Magnetization steps of spins 1 on a polyhedron of 16 triangles and 6 quadrilaterals

All 16 sites have spin s = 1. H = Σ J Sᵢ·Sⱼ over 36 bonds:
J = 1 on the path 1–2–…–16, 1–3, 1–4, 1–5, 2–6, 2–8, 3–8, 3–15, 4–7, 4–16, 5–7, 6–8, 7–12, 9–11, 9–12, 9–15, 10–14, 10–15, 11–13, 12–16, 13–16, 14–16
Bound the lowest energy E(S) of each total spin. With M the total Sᶻ, which M are provably the ground state's in H − hM?

Bounds on E(S) are rounded outwards (lower ones down, upper ones up). Gaps, steps and percentages come from the printed numbers.

The polarized state has E(16) = 36×1 = 36. A magnon Σ uᵢS⁻ᵢ lowers this by ε if εuᵢ = Σⱼ J sⱼ(uᵢ − uⱼ). Here Σⱼ J sⱼ is 4 on {1,2,5,6,10,11,13,14} and 5 on {3,4,7,8,9,12,15,16}, which leads to ε(ε − 4)(ε − 6)³(ε − 8)(ε² − 6ε + 4)(ε² − 8ε + 14)²(ε² − 10ε + 22)² = 0. The largest ε is 8. With each spin split into 2s spins 1/2, magnons are bosons whose hard cores and SᶻSᶻ repulsion (J > 0) only raise the energy, so E(16 − k) ≥ 36 − 8k, and ε is the saturation field. A mode with this ε has u = 1 on {3,7,9,16} and −1 on {4,8,12,15}, and 0 elsewhere.

For S = 3, split H − 2M into solvable pieces and their symmetry images, whose minima add up to a lower bound. S(A) sums the spins on the sites A, and a ⊗ b → c gives the sizes of two spins and of their sum. M′ is a piece's own M:
  (1/6) S₃·S(4,8,15) is least at 1 ⊗ 3 → 2: (1/6)×(−4) = −2/3 [8 images]
  (1/3) S(1,2,3)² − (2/3)M′ is least at spin 0: (1/3)×0 − (2/3)×0 = 0 [8 images]
  (1/6) S(1,3,4)² − (1/3)M′ is least at spin 0: (1/6)×0 − (1/3)×0 = 0 [8 images]
  (1/3) S(1,6)·S(2,5) − (1/3)M′ is least at 2 ⊗ 2 → 0: (1/3)×(−6) − (1/3)×0 = −2; likewise S(10,13)·S(11,14)
  (1/3) S(3,9)·S(8,15) − (1/3)M′ is least at 2 ⊗ 2 → 0: (1/3)×(−6) − (1/3)×0 = −2; likewise S(3,16)·S(4,15), S(4,12)·S(7,16) and S(7,9)·S(8,12)
Bonds in several pieces get their full J: 2/3 + 1/3 = 1 on 1–2, 1–3; 2×1/3 + 2×1/6 = 1 on 3–4, 3–15 (and bonds equivalent by symmetry). The pieces' fields total 2×2/3 + 2×1/3 = 2 on 1, 2, 5, 6, 10, 11, 13, 14; 2/3 + 4×1/3 = 2 on 3, 4, 7, 8, 9, 12, 15, 16. Subtract the squares' s(s+1) terms, 24. The sum is −8×2/3 − 2×2 − 4×2 − 24 = −124/3, so at M = S, E(S) ≥ −124/3 + 2S.

A moment bound minimizes ⟨H⟩ requiring only ⟨O†O⟩ ≥ 0 for spin polynomials O of a given degree, and that S² acts as S(S+1) in the moments used. From degree 2 it also uses two facts about a sector's lowest state: ⟨[H, Sᵢ·Sⱼ×Sₖ]⟩ = 0, and ⟨[O, [H, O]]⟩ ≥ 0 for O = Σ c Sᵢ·Sⱼ. At S = 3 the sizes are 14 (<0.1 s) and 542 (1 s) moments. Certified bounds on E(S), with the pieces retuned for each S:
S | multiplets | magnons ≥ | pieces ≥ | degree 1 ≥ | degree 2 ≥ | trial ≤
15 | 15 | 28.000 | 28.000 | 9.999 | 27.792 | 28.000
14 | 120 | 20.000 | 20.000 | 3.749 | 20.327 | 20.641
13 | 664 | 12.000 | 12.000 | −2.084 | 13.583 | 13.991
12 | 2820 | 4.000 | 4.000 | −7.501 | 7.536 | 8.054
11 | 9708 | −4.000 | −2.000 | −12.501 | 2.072 | 2.833
10 | 28,000 | −12.000 | −8.000 | −17.084 | −2.922 | −2.043
9 | 69,120 | −20.000 | −13.000 | −21.251 | −7.472 | −6.745
8 | 148,122 | −28.000 | −18.000 | −25.001 | −11.583 | −10.715
7 | 278,070 | −36.000 | −22.500 | −28.334 | −15.255 | −14.343
6 | 459,576 | −44.000 | −27.000 | −31.251 | −18.491 | −17.762
5 | 669,240 | −52.000 | −30.500 | −33.751 | −21.288 | −20.426
4 | 854,880 | −60.000 | −33.000 | −35.834 | −23.645 | −22.800
3 | 945,504 | −68.000 | −35.334 | −37.501 | −25.558 | −24.894
2 | 877,320 | −76.000 | −37.334 | −38.751 | −27.018 | −26.178
1 | 625,992 | −84.000 | −39.250 | −39.584 | −28.002 | −27.338
0 | 227,475 | −92.000 | −40.000 | −40.001 | −28.471 | −28.102

Relative to the spectrum's width, about 36 + 28.102 = 64.102, the worst gaps to the trial energies are 99.7% for magnons (at S = 0), 19% for pieces (at S = 1), 28% for degree 1 (at S = 15) and 1.4% for degree 2 (at S = 7).

M = S is lowest wherever its trial energy − hS is below the lower bound − hS′ of every other spin S′. That proves these steps below saturation:
  M = 0 between h = 0 and −28.002 + 28.102 = 0.1
  M = 14 between h = 20.641 − 13.583 = 7.058 and 28 − 20.641 = 7.359
  M = 15 between h = 28 − 20.327 = 7.673 and 36 − 28 = 8
The widest of these, at 15/16 of the full M, spans 4.1% of the saturation field. The table leaves M = 1, 2, 3, 4, 5, 6, 7, 8, 9, 10, 11, 12 and 13 undecided.